Exact dimer ground states of a spin-(½, ½, 3/2, 3/2) chain with two dimers per cell

Each cell n ∈ ℤ has spins aₙ, bₙ, cₙ and dₙ of lengths ½, ½, 3/2 and 3/2 (ħ = 1), in that order. With Tₙ = aₙ + bₙ and Uₙ = cₙ + dₙ,

H = D + λV, D = Σₙ [0.5 Tₙ² + 0.5 Uₙ²], V = Σₙ [bₙ·Tₙ₊₁ + dₙ·Tₙ₊₁ − dₙ·Tₙ].

Singlets on these dimers have energy 0. Bracket the range −λ₋ ≤ λ ≤ λ₊ in which no state is lower.

Bounds are rounded outwards (lower ones down, upper ones up), but values after ≈ are rounded to the nearest. Percentages come from the printed bounds.

If C is a spin, or a sum of spins, outside a dimer of total spin T, and has length at most ℓ, then −r T²/2 ≤ C·T ≤ ℓ T²/2, with r = 1 for ℓ = ½ and ℓ + 1 otherwise, the triplet being the worst case. H ≥ 0 as long as each dimer's term in D pays for its terms in λV.

For λ > 0, the terms of V, grouped by dimer, obey (bₙ₋₁ + dₙ₋₁)·Tₙ − dₙ·Tₙ ≥ −(3 + 3/2) Tₙ²/2, so λ₊ ≥ 2/9. H is also the sum of the translates of

0.125 T₁² + 0.375 T₂² + 0.5 U₁² + λ[b₁·T₂ + d₁·T₂ − d₁·T₁],

which on a₁…b₂ first turns negative at |λ| = 0.3348 for total spin 0, 0.3742 for 1, 0.6457 for 2 and 1.2522 for 3 (and no sooner for any other), so λ₊ ≥ 0.334.

Any state with ⟨λV⟩ < 0 wins once |λ| > ⟨D⟩/|⟨V⟩|. Trial states that gained little or nothing are left out. As a product state that repeats every two cells, couple c₁ + a₂ (spin 2) with d₁ to total spin ½, pointing down, so that ⟨c₁·d₁⟩ = −27/8, ⟨d₁·a₂⟩ = −9/8, ⟨cᶻ₁⟩ = −3/4, ⟨aᶻ₂⟩ = −1/4 and ⟨dᶻ₁⟩ = 1/2; likewise c₂ + a₃ with d₂, pointing up; point b₁ up and b₂ down. Per cell this has ⟨D⟩ = 5/4 and ⟨V⟩ = −17/8, so λ₊ ≤ 10/17 ≈ 0.5882. The best state of a finite run, with singlets elsewhere, gives λ₊ ≤ 0.5453 on c₁…d₂ (total spin 1) and 0.4851 on c₁…b₃ (0). Matrix-product states of bond dimension χ give λ₊ ≤ 1.5221/3.5196 ≤ 0.4325 (χ = 4), 1.2380/3.1822 ≤ 0.3891 (χ = 8), 1.1473/2.9794 ≤ 0.3851 (χ = 16) and 1.1586/3.0176 ≤ 0.384 (χ = 32). Sharing each term among its copies in a cluster, equally or optimally, gives these lower bounds on λ₊:

best cluster tried of each length | equal shares | optimized | short of 0.384 by | time
a₁…b₂ | 0.334 | 0.334 | 13% | 0.03 s
b₁…d₂ | 0.349 | 0.353 | 8.1% | 0.1 s
a₁…d₂ | 0.296 | 0.353 | 8.1% | 0.7 s
b₁…b₃ | 0.308 | 0.369 | 3.9% | 4 s

So 0.369 ≤ λ₊ ≤ 0.384. The lower bound comes from the row b₁…b₃, and the upper from the state with χ = 32, by separate certificates that are not printed.

For λ < 0, the terms of −V, grouped by dimer, obey dₙ·Tₙ − (bₙ₋₁ + dₙ₋₁)·Tₙ ≥ −(5/2 + 2) Tₙ²/2, so λ₋ ≥ 2/9. H is also the sum of the translates of

0.225 T₁² + 0.275 T₂² + 0.5 U₁² + λ[b₁·T₂ + d₁·T₂ − d₁·T₁],

which on a₁…b₂ first turns negative at |λ| = 0.5391 for total spin 0, 0.4544 for 1, 0.6352 for 2 and 1.2433 for 3 (and no sooner for any other), so λ₋ ≥ 0.454.

As a product state that repeats every two cells, couple a₁ with b₁ to a singlet, so that ⟨a₁·b₁⟩ = −3/4; couple d₁ + a₂ (spin 2) with c₁ to total spin ½, pointing up, so that ⟨c₁·d₁⟩ = −27/8, ⟨c₁·a₂⟩ = −9/8, ⟨dᶻ₁⟩ = 3/4, ⟨aᶻ₂⟩ = 1/4 and ⟨cᶻ₁⟩ = −1/2; couple b₂ + c₂ (spin 2) with d₂ to total spin ½, pointing up, so that ⟨b₂·d₂⟩ = −9/8, ⟨c₂·d₂⟩ = −27/8, ⟨bᶻ₂⟩ = 1/4, ⟨cᶻ₂⟩ = 3/4 and ⟨dᶻ₂⟩ = −1/2. Per cell this has ⟨D⟩ = 25/32 and ⟨V⟩ = 35/32, so λ₋ ≤ 5/7 ≈ 0.7143. Finite runs give λ₋ ≤ 0.5453 on c₁…d₂ (total spin 1) and 0.5091 on a₁…d₂ (1). Matrix-product states give λ₋ ≤ 0.6716/1.3625 ≤ 0.493 (χ = 8), 0.7223/1.4841 ≤ 0.4867 (χ = 16) and 0.7587/1.5719 ≤ 0.4827 (χ = 32). Clusters give these lower bounds on λ₋:

best cluster tried of each length | equal shares | optimized | short of 0.4827 by | time
a₁…b₂ | 0.439 | 0.454 | 5.9% | 0.04 s
d₁…b₃ | 0.336 | 0.454 | 5.9% | 0.1 s
c₁…b₃ | 0.333 | 0.455 | 5.7% | 0.9 s
b₁…b₃ | 0.3059 | 0.456 | 5.5% | 3 s

So 0.456 ≤ λ₋ ≤ 0.4827. The lower bound comes from the row b₁…b₃, and the upper from the state with χ = 32, by separate certificates that are not printed.